The mean radius and kinetic energy of a muon around an exponentially smeared nucleus, for l = 1

One particle moves in the 3D continuum with H = −½∇² + V, where V = −1/r + (1/r + 3/2) exp(−3r). Its lowest state with angular momentum l = 1 is ψ, with energy E₀. Enclose the mean radius ⟨r⟩ and the kinetic energy ⟨T⟩, using trial functions that are r exp(−κr) times a polynomial of n terms. Bounds are rounded outwards. Widths are taken from the printed bounds; other table entries, intermediate steps and diagnostics use unrounded values.

The bound τ is rounded up, except where it multiplies another number. The table's energies E and the margin after “within” are rounded up too.

The exponential terms are positive, so V ≥ −1/r, and the second l = 1 level is at least that Coulomb problem's, β = −1/18.

Take the radial trial function φ = (1 + r/4)g, with g = r exp(−3r/5). Averages over the density g²r² are [rᵏ exp(−μr)] = (324/3125)(k + 4)!/(6/5 + μ)^(k + 5). Hφ = hg, with h = −3/(10r) + 1/50 − 9r/200 + (1/r + 7/4 + 3r/8) exp(−3r). The squared norm is 1 + 25/12 + 125/96 = 421/96, while [(1 + r/4)h] = −9/100 − 11/200 − 1/6 − 15/64 + 24/12005 + 64/16807 + 650/352947 + 250/823543 ≈ −0.538089 and [h²] ≈ 0.0666740. So E ≈ −0.12270, which before rounding leaves the variance σ² ≈ 0.00014835. By Temple and Eckart, φ's angle to ψ has tan θ ≤ τ = σ/(β − E) = 0.012180/0.067144 ≈ 0.18141.

A small angle alone does not bound an unbounded A. But expanding ⟨ψ|A|φ⟩ about either state shows that their means differ by at most τ(Δ + Δ_ψ), where Δ and Δ_ψ are the standard deviations of A in φ and ψ. For A = r, φ has ⟨A⟩ = 12775/2526 ≈ 5.057 and ⟨A²⟩ = 114250/3789, so Δ = 2.139. The gap limits ψ's spread: Aψ's excited part has the energy ½⟨A′²⟩, so Δ_ψ² ≤ ⟨A′²⟩/(2(β − E)) ≤ 2.729². So ⟨A⟩ ≤ 5.057 + 0.1814×(2.139 + 2.729) ≈ 5.941. From below, A ≥ 0 is enough (Weinhold): ⟨A⟩ ≥ ⟨ψ|A|φ⟩²/5.057 ≥ (5.057 − 0.1814×2.139)²/(5.057(1 + τ²)) ≈ 4.173.

Take A = T. For l = 1, the kinetic energy T obeys T/2 − 1/r ≥ −1/4, so T ≤ 2(H + 1/4). The error δ = φ − ψ cos θ has ‖δ‖² ≤ τ²/(1 + τ²) = 0.0319 and, by Temple, ⟨δ|H − E₀|δ⟩ = E − E₀ ≤ σ²/(β − E) = 0.00221. So ⟨δ|T|δ⟩ ≤ 2(0.00221 + 0.0319×0.1273) ≈ 0.0126. In φ, ⟨A⟩ = 2469/21050 ≈ 0.1173, and since √⟨A⟩ is a norm, cos θ √⟨A⟩ in ψ is within 0.112 of 0.3425. That gives [0.053, 0.214].

Each row takes the round κ with the least τ, in a range set by a numerical estimate of ⟨r⟩, with round coefficients up to n = 2 and Ritz vectors beyond, all evaluated in exact rationals. The times leave out the search:
n | κ | ms | E | σ | τ | ⟨r⟩ in φ | in ψ | ⟨T⟩ in φ | in ψ
1 | 2/5 | 0.6 | −0.118986 | 0.0208 | 0.328 | 6.250 | [4.11, 8.09] | 0.08000 | [0.007, 0.256]
2 | 3/5 | 1 | −0.122699 | 0.0122 | 0.182 | 5.057 | [4.17, 5.95] | 0.1173 | [0.053, 0.214]
3 | no smaller τ found | – | – | – | – | – | – | – | –
4 | 3/4 | 3 | −0.122827 | 0.00320 | 0.0476 | 5.098 | [4.87, 5.34] | 0.1177 | [0.098, 0.140]
6 | 4/5 | 6 | −0.122855 | 0.000607 | 0.00903 | 5.123 | [5.081, 5.168] | 0.1172 | [0.1133, 0.1211]
8 | 3/4 | 10 | −0.122856 | 0.000474 | 0.00704 | 5.124 | [5.091, 5.159] | 0.1171 | [0.1141, 0.1202]
12 | 1 | 16 | −0.122856 | 0.000268 | 0.00399 | 5.124 | [5.105, 5.144] | 0.1171 | [0.1154, 0.1189]

The last intervals are 0.76% and 3.0% of their middles wide. Finite differences (uncertified) give ⟨r⟩ = 5.124 and ⟨T⟩ = 0.1171, and the rest of the spectrum from −0.0548, so β keeps 99% of the gap. The worked φ's true tan θ is 0.032, against 0.19. For ⟨r⟩, the true Δ_ψ is 2.26, against the last row's bound of 2.73.